Testing second-order perturbation theory for a Coulomb-plus-linear potential in three dimensions

(a) A particle in three dimensions has H = −∇² + V with V = 2r − 16/r (ħ²/2m = 1). E₀ is its lowest energy with angular momentum ℓ = 3. Let C be the energy through second order in P = 2r. First order is too high and the second-order term is negative, which suggests E₀ ≥ C. Prove or refute this.
(b) As in (a), with V = 2r − 24/r.

Bounds are rounded outwards (lower ones down, upper ones up), energy variances are rounded up, and in the proof C is rounded towards E₀. Gaps and percentages come from the rounded numbers as printed.

(a) Writing ψ = r³Yf(r), with Y a spherical harmonic, makes f a radial function in 9 dimensions, with ∇²f = f″ + 8f′/r and weight r⁸.

Without P the state is φ = e^(−2r), at energy −4. Averaging over the normalized φ², ⟨rⁿ⁺¹⟩/⟨rⁿ⟩ = (n + 9)/4, so ⟨r⟩ = 9/4, ⟨r²⟩ = 45/8 and ⟨r³⟩ = 495/32. Then the first order is ⟨2r⟩ = 9/2. The correction gφ solves −∇²g + 4g′ = 9/2 − 2r, and matching powers gives g = −r²/4. The second order is
  ⟨g(P − 9/2)⟩ = ⟨−r³/2 + 9r²/8⟩ = −495/64 + 405/64 = −45/32
so C = −4 + 9/2 − 45/32 = −29/32 < −0.906.

For real W(r), integrating ‖f′ + Wf‖² by parts gives H = A†A + U, with A = d/dr + W and U = V + div W − W², where div W = W′ + 8W/r (it is enough to treat f that vanish near r = 0). As A†A ≥ 0, E₀ ≥ inf U, and a number lies under U if the difference can be written with no negative term. With W = a, U = 2r − a² + (8a − 16)/r, and inf U is largest near a = 2.59. For W = 5/2,
  div W = 20/r and W² = 25/4
  U = 2r − 25/4 + 4/r
  r(U + 5/8) = 2r² − 45r/8 + 4 = 2(r − 45/32)² + 23/512 ≥ 0
so E₀ ≥ −5/8 = −0.625. That exceeds C, so the claim is true here.

Upper bound. The mean energy of any trial state is at least E₀. Take f = φ = r e^(−13r/4), so that f′/φ = 1/r − 13/4. Averaging over the normalized φ², ⟨rⁿ⁺¹⟩/⟨rⁿ⟩ = 2(n + 11)/13, so ⟨1/r²⟩ = 169/360, ⟨1/r⟩ = 13/20 and ⟨r⟩ = 22/13. Then
  kinetic = ⟨169/16 − 13/(2r) + 1/r²⟩ = 169/16 − 169/40 + 169/360 = 4901/720
  potential = ⟨2r − 16/r⟩ = 44/13 − 52/5 = −456/65
and E₀ ≤ 4901/720 − 456/65 = −1951/9360 < −0.208.

So −0.625 ≤ E₀ ≤ −0.208, a gap of 6.0% of the kinetic energy (6.94). Numerically (uncertified) E₀ ≈ −0.2176. On the same scale the lower bound misses it by 5.9%, and the upper by 0.14%. C ≈ −0.9063 lies below the numerical E₀ by 9.9% of that scale.

(b) Without P the state is φ = e^(−3r), at energy −9. Averaging over the normalized φ², ⟨rⁿ⁺¹⟩/⟨rⁿ⟩ = (n + 9)/6, so ⟨r⟩ = 3/2, ⟨r²⟩ = 5/2 and ⟨r³⟩ = 55/12. Then the first order is ⟨2r⟩ = 3. The correction gφ solves −∇²g + 6g′ = 3 − 2r, and matching powers gives g = −r²/6. The second order is
  ⟨g(P − 3)⟩ = ⟨−r³/3 + r²/2⟩ = −55/36 + 5/4 = −5/18
so C = −9 + 3 − 5/18 = −113/18 < −6.277.

Let E₁ be the next level in this sector. The Coulomb potential V₀ = −32/r has levels eₙ = −256/(n + 4)². Since
  r(V − V₀ − 8) = 2r² − 8r + 8 = 2(r − 2)² ≥ 0
min–max gives E₁ ≥ −256/25 + 8 = −56/25 > −5/2. If E₁ ≥ ρ, then (H − E₀)(H − ρ) ≥ 0, so a state of mean energy η < ρ and variance σ² gives Temple's bounds η − σ²/(ρ − η) ≤ E₀ ≤ η.

For f = φ = e^(−10r/3), (H + 100/9)f = (2r + 8/(3r))φ. Averaging over the normalized φ², ⟨rⁿ⁺¹⟩/⟨rⁿ⟩ = 3(n + 9)/20, so ⟨1/r²⟩ = 50/63, ⟨1/r⟩ = 5/6, ⟨r⟩ = 27/20 and ⟨r²⟩ = 81/40. Then
  (f, (H + 100/9)f) = ⟨2r + 8/(3r)⟩ = 27/10 + 20/9 = 443/90
  ‖(H + 100/9)f‖² = ⟨4r² + 32/3 + 64/(9r²)⟩ = 81/10 + 32/3 + 3200/567 = 138407/5670
so η = −100/9 + 443/90 = −557/90 and σ² = 138407/5670 − (443/90)² < 0.183. Thus E₀ ≥ −557/90 − 0.183/(−5/2 + 557/90) > −6.239. That exceeds C, so the claim is true here.

So −6.239 ≤ E₀ ≤ −6.188, a gap of 0.44% of the kinetic energy (11.5). Numerically (uncertified) E₀ ≈ −6.2080. On the same scale the lower bound misses it by 0.27%, and the upper by 0.17%. C ≈ −6.2778 lies below the numerical E₀ by 0.61% of that scale.